Glauber dynamics of the Ising ferromagnet on the honeycomb bilayer

Every site of the honeycomb bilayer (each site has 3 in-plane bonds and 1 interlayer bond) has a spin + or −. A configuration's weight has a factor 3/2 per in-plane bond with equal spins and 3 per interlayer bond with equal spins. At rate 1 each site is redrawn given the rest. Bound the generator's least nonzero decay rate Δ, for all large periodic systems whose sides are multiples of 6 cells.

All bounds and ranges are rounded outwards (lower limits down, upper ones up). The percentage width comes from the printed bounds.

Dobrushin's bound. A one-site difference between two coupled copies heals at rate 1. It spreads to a neighbour no faster than its influence, the total variation by which it changes that neighbour's law. So Δ ≥ 1 − Σ influence. Throughout, outside neighbours are treated as independent, even if shared or adjacent, which only adds cases. A site's law, as one neighbour (the partner) changes, with one row for each value of its odds:
other neighbours | odds +:− without the partner | P(+) if the partner is +, − | influence
in-plane bond:
in-plane ++, interlayer + | 27:4 | 81/89, 9/11 | 90/979
in-plane ++, interlayer − | 3:4 | 9/17, 1/3 | 10/51
in-plane +−, interlayer + | 3:1 | 9/11, 2/3 | 5/33
in-plane +−, interlayer − | 1:3 | 1/3, 2/11 | 5/33
in-plane −−, interlayer + | 4:3 | 2/3, 8/17 | 10/51
in-plane −−, interlayer − | 4:27 | 2/11, 8/89 | 90/979
interlayer bond:
in-plane +++ | 27:8 | 81/89, 9/17 | 576/1513
in-plane ++− | 3:2 | 9/11, 1/3 | 16/33
in-plane +−− | 2:3 | 2/3, 2/11 | 16/33
in-plane −−− | 8:27 | 8/17, 8/89 | 576/1513
Here 1 − (3·10/51 + 1·16/33) is about −0.073, so it fails.

Pairs. Minus the generator is a sum H of projectors hₓ = 1 − (conditional average over site x), which commute unless adjacent, so H² ≥ H + Σ{h,h′} over bonds. Also {h,h′} ≥ −c(h + h′), with c the two sites' maximal correlation given the rest. The largest distinct values:
bond | their odds without each other | joint weights | c²
in-plane | 3:4, 3:4 | [[9,8], [8,16]] | 80²/(17·24·17·24) = 100/2601
interlayer | 3:2, 3:2 | [[9,2], [2,4]] | 32²/(11·6·11·6) = 256/1089
So the largest c on each bond equals the largest influence, and this gains nothing on Dobrushin.

The coefficient of h may depend on the other sites, which h leaves alone. An exact check shows {h,h′} + ah + a′h′ ≥ 0 with these a, listed by the site's odds without its partner, for partner +, −:
in-plane bond: 27:4 → 0.097, 0.092; 3:4 → 0.204, 0.191; 4:3 → 0.191, 0.204; 4:27 → 0.092, 0.097; 3:1 → 0.157, 0.151; 1:3 → 0.151, 0.157
interlayer bond: 27:8 → 0.656, 0.334; 3:2 → 0.541, 0.455; 8:27 → 0.334, 0.656; 2:3 → 0.455, 0.541
Over its bonds, a site's a add up, for example, to 3·0.097 + 0.656 = 0.947 amid in-plane +++, interlayer +; 3·0.204 + 0.334 = 0.946 amid in-plane +++, interlayer −; 0.092 + 2·0.157 + 0.541 = 0.947 amid in-plane ++−, interlayer +; 0.191 + 2·0.151 + 0.455 = 0.948 amid in-plane ++−, interlayer −; 0.191 + 2·0.151 + 0.455 = 0.948 amid in-plane +−−, interlayer +; 0.092 + 2·0.157 + 0.541 = 0.947 amid in-plane +−−, interlayer −; 3·0.204 + 0.334 = 0.946 amid in-plane −−−, interlayer +. The largest possible sum is 0.948, so Δ ≥ 0.052.

Clusters. A semidefinite program shares the products in H² among the bonds and the connected sets of k sites, so that each set's Σb{h,h′} + Σah is ≥ 0 for every boundary. Then Δ ≥ 1 − Σa, summed over the sets that contain a site.
k | shapes | boundary cases | Δ ≥ (each a constant) | Δ ≥ (each a depends on the neighbours) | unknowns in the latter | seconds
2 | 2 | 31 | fails (≈ −0.073) | 0.0551 | 20 | 0.03
3 | 2 | 187 | fails (≈ −0.0019) | 0.0759 | 81 | 0.3
4 | 6 | 1097 | 0.0631 | 0.0986 | 207 | 11
Without the positive products of non-neighbours, k = 4 gives 0.0899.

Upper bound. Δ ≤ ⟨H²⟩/⟨H⟩ for any test function. Take Σεₓuₓ, with u = 1, −1 on +, − and ε of one sign. With dₓ = hₓuₓ, the ratio is 1 + 2Σ_bonds Re(ε*ε′)⟨dd′⟩/Σ_sites |ε|²⟨d²⟩. Each average lies between its extremes over all boundary conditions of a surrounding patch:
patch | ⟨d²⟩ | ⟨dd′⟩ in-plane | ⟨dd′⟩ interlayer | Δ ≤
8 sites (0.01 s) | 0.568 to 0.669 | −0.116 to −0.065 | −0.311 to −0.247 | 0.340
10 sites (0.02 s) | 0.574 to 0.668 | −0.103 to −0.071 | −0.31 to −0.253 | 0.303
14 sites (0.04 s) | 0.585 to 0.663 | −0.0937 to −0.0776 | −0.308 to −0.264 | 0.251
20 sites (0.6 s) | 0.616 to 0.651 | −0.0926 to −0.0795 | −0.3 to −0.277 | 0.209
Per cell, the last is 1 + (−12·0.0795 − 4·0.277)/(4·0.651). So 0.0986 ≤ Δ ≤ 0.209, a width of 53% of the upper bound.